The saturation field of a spin-(½, 1) Heisenberg strip with two sites, two triangles and two squares per cell

Each cell n ∈ ℤ has spins aₙ and bₙ of lengths ½ and 1 (ħ = 1), and

H = H₀ − h Sᶻ_total, with H₀ = Σₙ [0.25 (aₙ·bₙ + bₙ·bₙ₊₂) − aₙ·aₙ₊₁ − aₙ·bₙ₊₁ − bₙ·aₙ₊₂].

Bracket h_sat, the least h at which the polarized state is a ground state.

Bounds are rounded outwards (lower ones down, upper ones up), but values after ≈ are rounded to the nearest.

The polarized state has ⟨H₀⟩ = 0.25 × 1/2 − 1/4 − 2 × 1/2 + 0.25 × 1 = −0.875 per cell. A magnon (one spin lowered by a step) of momentum k costs an eigenvalue of h + T, where the Hermitian matrix T has

T_aa = 2.75 − cos k, T_bb = 0.375 + 0.5 cos 2k, T_ab = √2 (0.125 − 0.5 e^(ik) − 0.5 e^(−2ik)).

With u = cos k, det(h + T) = h² + u²h − uh + 2.625h − 5u³ + 3.25u² + 3.375u − 1.625. This is h(h + 2.625) at k = 0 and h² + 4.625h + 3.25 at k = π. Over all k, the largest root in h occurs at k ≈ 0.578π. Below it a magnon lowers the energy, so h_sat ≥ h₁ ≈ 0.615748.

For each spin let ν = s − Sᶻ and β = S⁺/√(2s). Then, summing the quadratic form over sites, H = const + β†(h + T)β + V, with

V = Σₙ [0.25 [ν(aₙ)ν(bₙ) + ν(bₙ)ν(bₙ₊₂)] − ν(aₙ)ν(aₙ₊₁) − ν(aₙ)ν(bₙ₊₁) − ν(bₙ)ν(aₙ₊₂) + (h + 0.375) ν(bₙ)(ν(bₙ) − 1)/2].

Magnons attract through ν(aₙ)ν(aₙ₊₁), ν(aₙ)ν(bₙ₊₁) and ν(bₙ)ν(aₙ₊₂), so h₁ might not suffice.

From above, H is the sum of the translates of

K = (1/8) (a₂·b₂ + a₃·b₃) − a₂·a₃ − a₂·b₃ − b₁·a₃ + (1/4) b₁·b₃ − h[(1/2) (aᶻ₂ + aᶻ₃) + (1/3) (bᶻ₁ + bᶻ₂ + bᶻ₃)],

whose polarized state lies below all its states with 1, 2, 3 and 4 magnons beyond h ≈ 0.845, 0.584, 0.456 and 0.353 respectively (no larger number needs more than the highest of these), so h_sat ≤ 0.845. Adding to K the best terms that cancel between translates gives 0.61575.

So 0.61574 ≤ h_sat ≤ 0.61575, which is within 0.00001 of h₁. The upper bound comes from K with the best terms added, by a separate certificate that is not printed.

With coupling g on aₙ·bₙ + bₙ·bₙ₊₂:

g | h₁ | reached at | best upper bound on b₁…a₄
0.125 | 0.1094 | k ≈ 0.606π | 0.1095
0.375 | 1.1464 | k ≈ 0.559π | 1.1464
0.5 | 1.6920 | k ≈ 0.546π | 1.6920
0.75 | 2.8080 | k ≈ 0.530π | 2.8080
1 | 3.9411 | k ≈ 0.521π | 3.9454